Casimir bounds for Fe₇ as a sulfide-bridged trigonal prism with one end capped

Sites 1, 4 are Fe²⁺ (s = 2); sites 2, 3, 5, 6, 7 are Fe³⁺ (s = 5/2). H = Σ J Sᵢ·Sⱼ over 12 bonds (model values, cm⁻¹):
J = 300 on 2–3, 5–6, 5–7, 6–7
J = 250 on 2–4, 2–5, 3–4, 3–6, 4–7
J = 150 on 1–2, 1–3, 1–4
Bound E₀, the lowest of its 194,400 energies, by splitting H into solvable pieces.

Bounds are rounded outwards (lower ones down, upper ones up). Gaps, the slack and its shares come from the printed numbers.

If H is a sum of pieces, E₀ is at least the sum of their lowest eigenvalues. S(A) sums the spins on the sites A, so S(A)² = Σ s(s+1) + 2Σ Sᵢ·Sⱼ. Two such spins of sizes a and b, coupled to c (written a ⊗ b → c), have S(A)·S(B) = [c(c+1) − a(a+1) − b(b+1)]/2. Images are under (2 3)(5 6).

Minimizing each bond, E₀ ≥ −2×150×2×(5/2 + 1) − 150×2×(2 + 1) − 4×300×(5/2)×(5/2 + 1) − 3×250×2×(5/2 + 1) − 2×250×(5/2)×(5/2 + 1) = −23125. That would need S₂·S(1,3,4,5) = −2×7 − 2×8.75 = −31.5, below its minimum −25.

A star is a site with some of its neighbours. A linear program shares the couplings among stars:
  150 S₂·S(1,3,4,5) ≥ −150×(5/2)×(9 + 1) = −3750; likewise S₃·S(1,2,4,6)
  100 S₄·S(1,2,3,7) ≥ −100×2×(19/2 + 1) = −2100
  100 S₅·S(2,6,7) ≥ −100×(5/2)×(15/2 + 1) = −2125; likewise S₆·S(3,5,7)
  150 S₇·S(4,5,6) ≥ −150×(5/2)×(7 + 1) = −3000
  50 S₅·S(6,7) ≥ −50×(5/2)×(5 + 1) = −750; likewise S₆·S(5,7)
  50 S₁·S₄ ≥ −50×2×(2 + 1) = −300
Pairs in several pieces get their full J: 100 + 50 = 150 on 1–4; 2×150 = 300 on 2–3; 150 + 100 = 250 on 2–4, 2–5, 4–7; 2×100 + 2×50 = 300 on 5–6; 150 + 100 + 50 = 300 on 5–7 (and pairs equivalent by symmetry). So E₀ ≥ −2×3750 − 2100 − 2×2125 − 3000 − 2×750 − 300 = −18650. No weights do better: ⟨Sᵢ·Sⱼ⟩ = −5 on 1–2, 1–3, 2–4, 3–4, 4–7; −6 on 1–4; −8.75 on 2–3; −6.25 on 2–5, 3–6; −7.5 on 5–6, 5–7, 6–7 obeys all such inequalities at this energy. But it makes S(1,2,3,4)² = 29.5 + 2×(−4×5 − 6 − 8.75) = −40, below its minimum 0.

Adding triangles and tetrahedra:
  75 S(1,2,3,4)² ≥ 0
  25 S₂·S(3,5) ≥ −25×(5/2)×(5 + 1) = −375; likewise S₃·S(2,6)
  50 S(2,3,4)² ≥ 0
  150 S(5,6,7)² ≥ 150×(1/2)×(3/2) = 112.5
  225 S₂·S₅ ≥ −225×(5/2)×(5/2 + 1) = −1968.75; likewise S₃·S₆
  250 S₄·S₇ ≥ −250×2×(5/2 + 1) = −1750
Pairs in several pieces get their full J: 150 + 100 + 2×25 = 300 on 2–3; 150 + 100 = 250 on 2–4; 225 + 25 = 250 on 2–5 (and pairs equivalent by symmetry). Subtract the squares' s(s+1) terms, 200×6 + 700×8.75 = 7325. So E₀ ≥ −2×375 + 112.5 − 2×1968.75 − 1750 − 7325 = −13650. Bicliques such as S(1,2)·S(3,4) gain nothing.

S(A)², S(B)² and S(A)·S(B) commute, so mixed pieces are solvable too, bonded or not:
  30 S₁·S(2…7) + 67 S(2…7)² is least at 2 ⊗ 1/2 → 3/2: 30×(−1.5) + 67×0.75 = 5.25
  76 S₄·S(1,2,3,7) + 14 S(1,2,3,7)² is least at 2 ⊗ 9/2 → 5/2: 76×(−11) + 14×24.75 = −489.5
  −26 S₄·S(2,3,5,6) + 33 S(2,3,5,6)² is least at 2 ⊗ 0 → 2: −26×0 + 33×0 = 0
  −12 S(2,3)·S(4,7) + S(2,3)² + 20 S(4,7)² is least at 3 ⊗ 1/2 → 7/2: −12×1.5 + 12 + 20×0.75 = 9
  −30 S₅·S(1,3,4) + 11 S(1,3,4)² is least at 5/2 ⊗ 5/2 → 5: −30×6.25 + 11×8.75 = −91.25 [2 images]
  50 S₅·S(2,6,7) + 11 S(2,6,7)² is least at 5/2 ⊗ 11/2 → 3: 50×(−16.25) + 11×35.75 = −419.25 [2 images]
  −58 S₇·S(1,2,3) + 35 S(1,2,3)² is least at 5/2 ⊗ 2 → 9/2: −58×5 + 35×6 = −80
  −114 S₂·S(6,7) + 47 S(6,7)² is least at 5/2 ⊗ 3 → 11/2: −114×7.5 + 47×12 = −291 [2 images]
  −78 S₅·S(3,4) + 28 S(3,4)² is least at 5/2 ⊗ 5/2 → 5: −78×6.25 + 28×8.75 = −242.5 [2 images]
Pairs in several pieces get their full J: 70 + 30 + 28 + 22 = 150 on 1–2; 76 + 30 + 2×22 = 150 on 1–4; 30 − 30 = 0 on 1–5; 30 + 28 − 58 = 0 on 1–7; 134 + 70 + 66 + 28 + 2 = 300 on 2–3; 134 + 76 + 56 + 22 − 12 − 26 = 250 on 2–4; 134 + 66 + 50 = 250 on 2–5; 134 + 66 + 22 − 30 − 78 − 114 = 0 on 2–6; 134 + 28 + 22 − 12 − 58 − 114 = 0 on 2–7; 134 − 26 − 30 − 78 = 0 on 4–5; 134 + 76 + 40 = 250 on 4–7; 134 + 66 + 2×50 = 300 on 5–6; 134 + 94 + 50 + 22 = 300 on 5–7 (and pairs equivalent by symmetry). Subtract the squares' s(s+1) terms, 236×6 + 933×8.75 = 9579.75. So E₀ ≥ 5.25 − 489.5 + 9 − 2×91.25 − 2×419.25 − 80 − 2×291 − 2×242.5 − 9579.75 = −12223.

Any state's mean energy bounds E₀ from above. A collinear state with 3, 4, 5 down frustrates 1–2, 3–4, 6–7 and gives −3×1875 − 2×1562.5 − 2×1250 − 750 − 600 + 750 + 1250 + 1875 = −8725. In a coupled state Sᵢ acts as gᵢS(A) (projection theorem), with g = 1 at first. Joining A to B adds the energy K times the product S(A)·S(B), where K = Σ J gᵢgⱼ over the bonds between them:
  Align S(1,7) to 9/2: g = 4/9 for s = 2 and 5/9 for s = 5/2.
  Align S(2,6) to 5: g = 1/2.
  S(2,6) with S₃, 5 ⊗ 5/2 → 5/2: product (8.75 − 30 − 8.75)/2 = −15, K = 300×(1/2) + 250×(1/2) = 275, energy −4125; g scales by (30 − 15)/8.75 = 12/7 and −5/7.
  S(2,3,6) with S₅, 5/2 ⊗ 5/2 → 1: product (2 − 8.75 − 8.75)/2 = −7.75, K = 250×(6/7) + 300×(6/7) = 3300/7, energy −25575/7; g scales by 1/2 and 1/2.
  S(1,7) with S₄, 9/2 ⊗ 2 → 5/2: product (8.75 − 24.75 − 6)/2 = −11, K = 150×(4/9) + 250×(5/9) = 1850/9, energy −20350/9; g scales by (24.75 − 11)/8.75 = 11/7 and −4/7.
  S(1,4,7) with S(2,3,5,6), 5/2 ⊗ 1 → 3/2: product (3.75 − 8.75 − 2)/2 = −3.5, K = 150×(3/7)×(44/63) + 150×(−5/14)×(44/63) + 250×(−4/7)×(3/7) + 250×(−4/7)×(−5/14) + 300×(1/2)×(55/63) + 300×(3/7)×(55/63) = 5050/21, energy −2525/3.
So E₀ ≤ −4125 − 25575/7 − 20350/9 − 2525/3 < −10881, with S = 3/2.

method | certified E₀ | relative gap to −11590
12 bonds | ≥ −23125 | 99.5%
+ 49 stars | ≥ −18650 | 61%
+ 6 triangles and tetrahedra | ≥ −13650 | 18%
+ 6 bicliques | ≥ −13650 | 18%
13 pieces as above | ≥ −12223 | 5.5%
best mixed pieces found (<0.1 s) | ≥ −12158 | 4.9%
SDP, ⟨O†O⟩ ≥ 0 for O linear in the spins (13 moments, <0.1 s) | ≥ −13584 | 17%
SDP, O quadratic (140 moments, <0.1 s) | ≥ −11823 | 2.0%
collinear | ≤ −8725 | 25%
coupled | ≤ −10881 | 6.1%
matrix-product state (80 multiplets kept, S = 3/2, 1 s) | ≤ −11590 | 0

Uncertified ⟨Sᵢ·Sⱼ⟩, averaged over images, in the matrix-product state (coupled state in brackets): 0.49 (−0.09) on 1–2, −3.52 (−4.89) on 1–4, −6.62 (−7.50) on 2–3, −1.41 (0.07) on 2–4, −7.22 (−7.07) on 2–5, −6.04 (−6.11) on 4–7, −4.42 (−6.64) on 5–6, −3.46 (−1.42) on 5–7. The last split's slack, −11590 + 12223 = 633, divides among its pieces by how far their means in that state (from unrounded correlations) exceed their minima:
piece | mean | minimum | share with images
−114 S₂·S(6,7) + 47 S(6,7)² | −212 | −291 | 25%
−58 S₇·S(1,2,3) + 35 S(1,2,3)² | 57 | −80 | 22%
−30 S₅·S(1,3,4) + 11 S(1,3,4)² | −41 | −91.25 | 16%
−78 S₅·S(3,4) + 28 S(3,4)² | −201 | −242.5 | 13%
−26 S₄·S(2,3,5,6) + 33 S(2,3,5,6)² | 50 | 0 | 8%
−12 S(2,3)·S(4,7) + S(2,3)² + 20 S(4,7)² | 54 | 9 | 7%
50 S₅·S(2,6,7) + 11 S(2,6,7)² | −405 | −419.25 | 5%
76 S₄·S(1,2,3,7) + 14 S(1,2,3,7)² | −469 | −489.5 | 3%
30 S₁·S(2…7) + 67 S(2…7)² | 13.0 | 5.25 | 1%